The ground-state spin of Fe₁₂ as a cubane inside an eight-membered ring

All 12 sites are Fe³⁺ (s = 5/2). H = Σ J Sᵢ·Sⱼ over 26 bonds (model values, cm⁻¹):
J = 60 on 1–2, 1–3, 1–4, 2–3, 2–4, 3–4
J = 50 on 1–5, 2–7, 3–9, 4–11
J = 20 on 1–6, 1–12, 2–6, 2–8, 3–8, 3–10, 4–10, 4–12, 5–6, 5–12, 6–7, 7–8, 8–9, 9–10, 10–11, 11–12
Without diagonalizing, which total spin from 0 to 30 has the least energy E(S)? M is the total Sᶻ.

Bounds are rounded outwards (lower ones down, upper ones up). Differences and the percentage come from the printed bounds.

Lieb–Mattis fails on the loop 1–2–3–1, with its 3 antiferromagnetic bonds. A best collinear state turns 3, 4, 5, 7 down and frustrates 10 bonds, for an energy −5500 + 2×1750 = −2000 and |M| = 10. Others tie with it at |M| = 0 and 5.

S(A) sums the spins on the sites A, and a ⊗ b → c gives the sizes of two spins and of their sum. In a coupled state Sᵢ acts as gᵢS(A) (projection theorem), with g = 1 at first. Joining A to B adds the energy K times the product S(A)·S(B), where K = Σ J gᵢgⱼ over the bonds between them:
  Align S(2,5) to 5: g = 1/2.
  Align S(4,9) to 5: g = 1/2.
  Align S(6,8) to 5: g = 1/2.
  Align S(10,12) to 5: g = 1/2.
  S₁ with S(2,5), 5/2 ⊗ 5 → 5/2: product (8.75 − 8.75 − 30)/2 = −15, K = 60×(1/2) + 50×(1/2) = 55, energy −825; g scales by (8.75 − 15)/8.75 = −5/7 and 12/7.
  S₃ with S(4,9), 5/2 ⊗ 5 → 5/2: product (8.75 − 8.75 − 30)/2 = −15, K = 60×(1/2) + 50×(1/2) = 55, energy −825; g scales by (8.75 − 15)/8.75 = −5/7 and 12/7.
  S(3,4,9) with S₁₁, 5/2 ⊗ 5/2 → 2: product (6 − 8.75 − 8.75)/2 = −5.75, K = 50×(6/7) = 300/7, energy −1725/7; g scales by 1/2 and 1/2.
  S(3,4,9,11) with S(10,12), 2 ⊗ 5 → 3: product (12 − 6 − 30)/2 = −12, K = 20×(−5/14)×(1/2) + 3×20×(3/7)×(1/2) + 2×20×(1/2)×(1/2) = 135/7, energy −1620/7; g scales by (6 − 12)/12 = −1/2 and 3/2.
  S(1,2,5) with S₇, 5/2 ⊗ 5/2 → 2: product (6 − 8.75 − 8.75)/2 = −5.75, K = 50×(6/7) = 300/7, energy −1725/7; g scales by 1/2 and 1/2.
  S(1,2,5,7) with S(6,8), 2 ⊗ 5 → 3: product (12 − 6 − 30)/2 = −12, K = 20×(−5/14)×(1/2) + 3×20×(3/7)×(1/2) + 2×20×(1/2)×(1/2) = 135/7, energy −1620/7; g scales by (6 − 12)/12 = −1/2 and 3/2.
  S(1,2,5,6,7,8) with S(3,4,9,10,11,12), 3 ⊗ 3 → 6: product (42 − 12 − 12)/2 = 9, K = 60×(5/28)×(5/28) + 2×60×(−3/14)×(5/28) + 2×20×(5/28)×(3/4) + 60×(−3/14)×(−3/14) + 2×20×(−3/14)×(3/4) = −195/196, energy −1755/196.
So min E ≤ −2×825 − 2×1725/7 − 2×1620/7 − 1755/196 < −2614.6, with S = 6. A matrix-product state certifies E(4) ≤ −2835.2. Any sector with a lower bound above that is out.

Split H − 100M into solvable pieces and their symmetry images, whose minima add up to a lower bound. M′ is a piece's own M:
  10 S₁·S₅ is least at 5/2 ⊗ 5/2 → 0: 10×(−8.75) = −87.5; likewise S₂·S₇, S₃·S₉ and S₄·S₁₁
  10 S(1,5,6)² − 50M′ is least at spin 3/2: 10×3.75 − 50×(3/2) = −37.5 [8 images]
  30 S(1,2,3,4)² is least at spin 0: 30×0 = 0
Bonds in several pieces get their full J: 2×20 + 10 = 50 on 1–5 (and bonds equivalent by symmetry). The pieces' fields total 2×50 = 100 on every site. Subtract the squares' s(s+1) terms, 3150. The sum is −4×87.5 − 8×37.5 − 3150 = −3800, so at M = S, E(S) ≥ −3800 + 100S. That reaches −2835.2 at S ≈ 9.65, and excludes S ≥ 10.

A moment bound minimizes ⟨H⟩ requiring only ⟨O†O⟩ ≥ 0 for spin polynomials O of a given degree (at degree 3, scalars and vectors on connected sites), and that S² acts as S(S+1) in the moments used. Optimality adds two facts about a sector's lowest state: ⟨[H, Sᵢ·Sⱼ×Sₖ]⟩ = 0, and ⟨[O, [H, O]]⟩ ≥ 0 for O = Σ c Sᵢ·Sⱼ. Certified bounds on E(S) (costs are for S = 4), with a dash where one wasn't run:
S | multiplets | degree 1 (13 moments, <0.1 s) ≥ | degree 2 (330, 0.4 s) ≥ | + optimality (330, 0.4 s) ≥ | + degree 3 (2624, 12 s) ≥ | trial ≤
0 | 1,949,156 | −3239.3 | −2856.1 | −2838.6 | −2792.9 | –
1 | 5,696,691 | −3293.0 | −2892.4 | −2875.5 | −2830.5 | –
2 | 9,010,561 | −3315.9 | −2917.5 | −2901.6 | −2857.8 | −2822.0
3 | 1.2×10⁷ | −3323.0 | −2928.2 | −2913.1 | −2871.0 | −2834.1
4 | 1.3×10⁷ | −3314.0 | −2922.1 | −2907.5 | −2867.8 | −2835.2
5 | 1.4×10⁷ | −3289.2 | −2898.0 | −2884.3 | −2847.2 | −2812.9
6 | 1.5×10⁷ | −3249.0 | −2856.4 | −2844.0 | −2809.5 | −2614.6
7 | 1.4×10⁷ | −3194.1 | −2798.4 | – | – | –
8 | 1.3×10⁷ | −3125.2 | −2725.0 | – | – | –
9 | 1.1×10⁷ | −3043.0 | −2637.3 | – | – | –
The spins not listed are already excluded.

Degree 1 removes none; degree 2 removes S = 7, 8 and 9; optimality removes none; degree 3 removes S = 0, 1 and 6. E(4) is enclosed to 32.6 cm⁻¹ (1.1% of 2835.2). The bounds don't decide among S = 2 to 5. The trial energy for S = 3 is 1.1 cm⁻¹ above that for 4, and E(3) is enclosed to 36.9.

Uncertified mean ⟨Sᶻᵢ⟩ at M = S = 4 in the last relaxation (trial state in brackets): −0.03 (−0.04) on {1,2,3,4}, −1.11 (−1.10) on {5,7,9,11}, 2.14 (2.13) on {6,8,10,12}. Over all sites they add up to M, apart from rounding.